A four-state model of the occupation of 7b₂ in SnF₂, bounded by hand

SnF₂ lies in the yz plane, with z pointing from Sn along the bisector of its two equal bonds. It has Sn–F = 1.96 Å and ∠FSnF = 96°. Take the Coulomb Hamiltonian Ĥ of 8 electrons (32 more are frozen) in 8 orbitals: 3b₁² 2a₂² 6b₂² 9a₁² of Hartree–Fock (RHF) in def2-TZVP (whose core potential replaces a further 28 electrons, not counted in the labels), and the span of their 4 most occupied MP2 natural virtuals. A is the occupation of 7b₂, the number of electrons in that orbital.

Keep only the RHF determinant Φ and the normalized parts 9a₁² → 7b₂² of ĤΦ, 2a₂ 6b₂ → 4b₁ 10a₁ of ĤΦ and 3b₁ 2a₂ → 4b₁ 3a₂ of ĤΦ. In that order, rounding defines a finite model. With rows separated by semicolons, the energy above Φ's, in 0.01 Eh, is
H = [0, 7, 11, 15; 7, 78, 0, 0; 11, 0, 174, 6; 15, 0, 6, 269],
and A = 0.1B, with
B = [0, 0, 0, 0; 0, 20, 0, 0; 0, 0, 0, 0; 0, 0, 0, 0].
Enclose ⟨B⟩ in the lowest eigenvector ψ of H, whose eigenvalue is E₀. Bounds are rounded outwards.

The bounds on s² and 2sΔ, and the second proof's energy U, are rounded up before they are used. Widths and the percentage come from the printed numbers.

Without its first row and column, H has Gershgorin discs that start at 78, 174 − 6 = 168 and 269 − 6 = 263. By interlacing, its second eigenvalue is at least β = 78. The discs of B give 0 ≤ B ≤ 20. A trial vector with mean energy U and variance σ² is within an angle of ψ whose sine s obeys s² ≤ σ²/(σ² + (β − U)²). If B has mean b and variance Δ² in it, splitting ψ along and across it gives b − 2sΔ − s²(b − 0) ≤ ⟨B⟩ ≤ b + 2sΔ + s²(20 − b).

Φ itself has U = b = 0, σ² = 7² + 11² + 15² = 395 and Δ² = 0. So s² ≤ 395/(395 + 78²) ≈ 0.0610, 2sΔ ≤ 0, and ⟨B⟩ lies in [0.0, 1.3].

First-order perturbation theory gives (1, −7/78, −11/174, −15/269), and 20 times that rounds to v = (20, −2, −1, −1). Then v·v = 406, Hv = (−40, −16, 40, 25) and Bv = (0, −40, 0, 0), so U = −833/406 ≈ −2.05172, σ² = 4081/406 − U² ≈ 5.8422, b = 80/406 ≈ 0.197 and Δ² = 1600/406 − b² ≈ 3.902. So s² ≤ 5.8422/(5.8422 + 80.052²) ≈ 0.000911, 2sΔ ≤ 0.120, and ⟨B⟩ lies in [0.07, 0.34].

Correcting each entry but the first by its residual over H_ii − U gives (20, −2 + 20.1/80.1, −1 − 37.9/176.1, −1 − 22.9/271.1), and 5 times that rounds to v = (100, −9, −6, −5). Then v·v = 10142, Hv = (−204, −2, 26, 119) and Bv = (0, −180, 0, 0), so U = −21133/10142 ≈ −2.08371, σ² = 56457/10142 − U² ≈ 1.2248, b = 1620/10142 ≈ 0.160 and Δ² = 32400/10142 − b² ≈ 3.169. So s² ≤ 1.2248/(1.2248 + 80.084²) ≈ 0.000191, 2sΔ ≤ 0.0493, and ⟨B⟩ lies in [0.11, 0.22].

A second proof needs no gap. If H + λB − L is positive, its mean in ψ gives λ⟨B⟩ ≥ L − E₀ ≥ L − U, with U = −2.0837 from the last v. Each L is just under the lowest eigenvalue of H + λB, found numerically, at the best of 12 round λ of each sign. For λ = 0.5 and L = −2.0216 that matrix is [2.0216, 7, 11, 15; 7, 90.0216, 0, 0; 11, 0, 176.0216, 6; 15, 0, 6, 271.0216]. Eliminating from the last row up, exactly but shown rounded, leaves [1.19141, 7, 10.66792; 7, 90.0216, 0; 10.66792, 0, 175.88877], then [0.54438, 7; 7, 90.0216], and finally 0.54438 − 7²/90.0216 ≈ 7×10⁻⁵. All pivots are positive, so ⟨B⟩ ≥ (−2.0216 + 2.0837)/0.5 = 0.1242.

For λ = −0.5 and L = −2.1746 that matrix is [2.1746, 7, 11, 15; 7, 70.1746, 0, 0; 11, 0, 176.1746, 6; 15, 0, 6, 271.1746]. Eliminating from the last row up, exactly but shown rounded, leaves [1.34488, 7, 10.66811; 7, 70.1746, 0; 10.66811, 0, 176.04184], then [0.69839, 7; 7, 70.1746], and finally 0.69839 − 7²/70.1746 ≈ 0.0001. All pivots are positive, so ⟨B⟩ ≤ (−2.1746 + 2.0837)/(−0.5) = 0.1818.

The second proof's interval is 1.9 times narrower than the first proof's best. Together they put ⟨B⟩ in [0.1242, 0.1818], and this model's ⟨A⟩ in [0.01242, 0.01818]. Diagonalization (uncertified) gives E₀ = −2.0886, a second eigenvalue of 78.6 against β = 78, and ⟨B⟩ = 0.151, of whose size the width is 38%. With all ¹A₁ states of these orbitals, ⟨A⟩ would be 0.02; the bounds cover neither the truncation nor the rounding.